Is (d, d, p̄) bound?

With rounded mass ratios and Coulomb forces alone, (d, d, p̄) has masses 2, 2 and 1 and charges 1, 1 and −1. In the 3D continuum (ħ = 1),
H = p₁²/4 + p₂²/4 + p₃²/2 + 1/r₁₂ − 1/r₁₃ − 1/r₂₃.
E is the bottom of the spectrum at zero total momentum, with no exchange symmetry imposed.

Final and intermediate bounds are rounded outwards (lower ones down, upper ones up), with their coefficients rounded in the safe direction and the limit on ε down. Percentages come from the printed numbers.

1. The threshold. The atom 13 has reduced mass 2/3 and energy −1/3, so binding means E < −1/3 ≈ −0.33333.

2. One exponential. Any state's mean energy bounds E from above. Put r₁₂ = x + y, r₁₃ = x + z, r₂₃ = y + z, with volume r₁₂r₁₃r₂₃ dx dy dz. For the weight exp(−αx − βy − γz), let Π = αβγ. In units of 1/Π³, the overlap (the integral of 1) is 2(α + β + γ)(αβ + αγ + βγ) − 4Π, and the integral of 1/r₁₂ is 2α²β² + (α + β + γ)Π. By parts, ψ = e^(−F) has ⟨p²⟩ = ⟨∇²F⟩/2. Between two exponentials with exponents a, b and a′, b′ at a particle, its p² gives (a + b)(a′ + b′) − (ab′ + a′b)(1 − cos θ), with θ the angle there, and the integral of 1 − cos θ₁ is 4α²(β + γ). Take ψ = exp(−r₁₃/2 − 13r₂₃/2).
ψ² has (α, β, γ) = (1, 13, 14), Π = 182 and overlap 2·28·209 − 4·182 = 10976. 1/r₁₂ gives 2·13² + 5096 = 5434, 1/r₁₃ gives 2·14² + 5096 = 5488 and 1/r₂₃ gives 2·182² + 5096 = 71344.
Then p₁² gives (1/2)·5488 = 2744, p₂² gives (13/2)·71344 = 463736 and p₃² gives (1/2)·5488 + (13/2)·71344 = 466480. The kinetic energy is (1/4)·2744 + (1/4)·463736 + (1/2)·466480 = 349860 and the net attraction is −5434 + 5488 + 71344 = 71398.
Multiplying the exponents by λ gives ⟨H⟩ ≤ 31.875λ² − 6.50491λ. At λ ≈ 0.1020, E ≤ −6.50491²/(4·31.875) ≤ −0.33187. That is 0.44% above −1/3.

3. Two exponentials. Take ψ = φ + χ, with φ = exp(−4r₁₃ − r₂₃) and χ = exp(−r₁₃ − 4r₂₃).
φ² has (α, β, γ) = (8, 2, 10), Π = 160 and overlap 2·20·116 − 4·160 = 4000. 1/r₁₂ gives 2·16² + 3200 = 3712, 1/r₁₃ gives 2·80² + 3200 = 16000 and 1/r₂₃ gives 2·20² + 3200 = 4000.
Then p₁² gives 4·16000 = 64000, p₂² gives 4000 and p₃² gives 4·16000 + 4000 = 68000. The kinetic energy is (1/4)·64000 + (1/4)·4000 + (1/2)·68000 = 51000 and the net attraction is −3712 + 16000 + 4000 = 16288.
φχ has (α, β, γ) = (5, 5, 10), Π = 250 and overlap 2·20·125 − 4·250 = 4000. 1/r₁₂ gives 2·25² + 5000 = 6250, 1/r₁₃ gives 2·50² + 5000 = 10000 and 1/r₂₃ gives 2·50² + 5000 = 10000. The three 1 − cos θ give 1500, 1500 and 4000.
Then p₁² gives 4·4000 = 16000, p₂² gives 4·4000 = 16000 and p₃² gives 25·4000 − 17·4000 = 32000. The kinetic energy is (1/4)·16000 + (1/4)·16000 + (1/2)·32000 = 24000 and the net attraction is −6250 + 10000 + 10000 = 13750.
χ² mirrors φ², so φχ counts with the relative weight (16/25)³ = 0.262144. The sums are about 5048.58 for the norm, 57291.5 for the kinetic energy and 19892.5 for the attraction.
Multiplying the exponents by λ gives ⟨H⟩ ≤ 11.3481λ² − 3.94021λ. At λ ≈ 0.1736, E ≤ −3.94021²/(4·11.3481) ≤ −0.34202.

Result: E ≤ −0.34202. The system is bound by at least 0.34202 − 1/3 ≥ 0.00868, or about 2.6% of the atom's binding energy, which step 2's state missed. A large basis gives −0.35268 (uncertified), so the proof finds about 45% of the binding.
Step 3's state has ⟨1/r₁₂⟩ ≤ 0.184, ⟨1/r₁₃⟩ ≈ 0.434 and ⟨1/r₂₃⟩ ≈ 0.434. So it stays below −1/3 while the coefficient of 1/r₁₂ is under 1 + 0.00868/0.184 ≥ 1.047. Its symmetry also makes ⟨H⟩ the same for the inverse masses 1/2 ± ε, whose threshold is −(1/2)/(3/2 − ε). Since 3/2 − (1/2)/0.34202 > 0.038, those bind for all ε ≤ 0.038.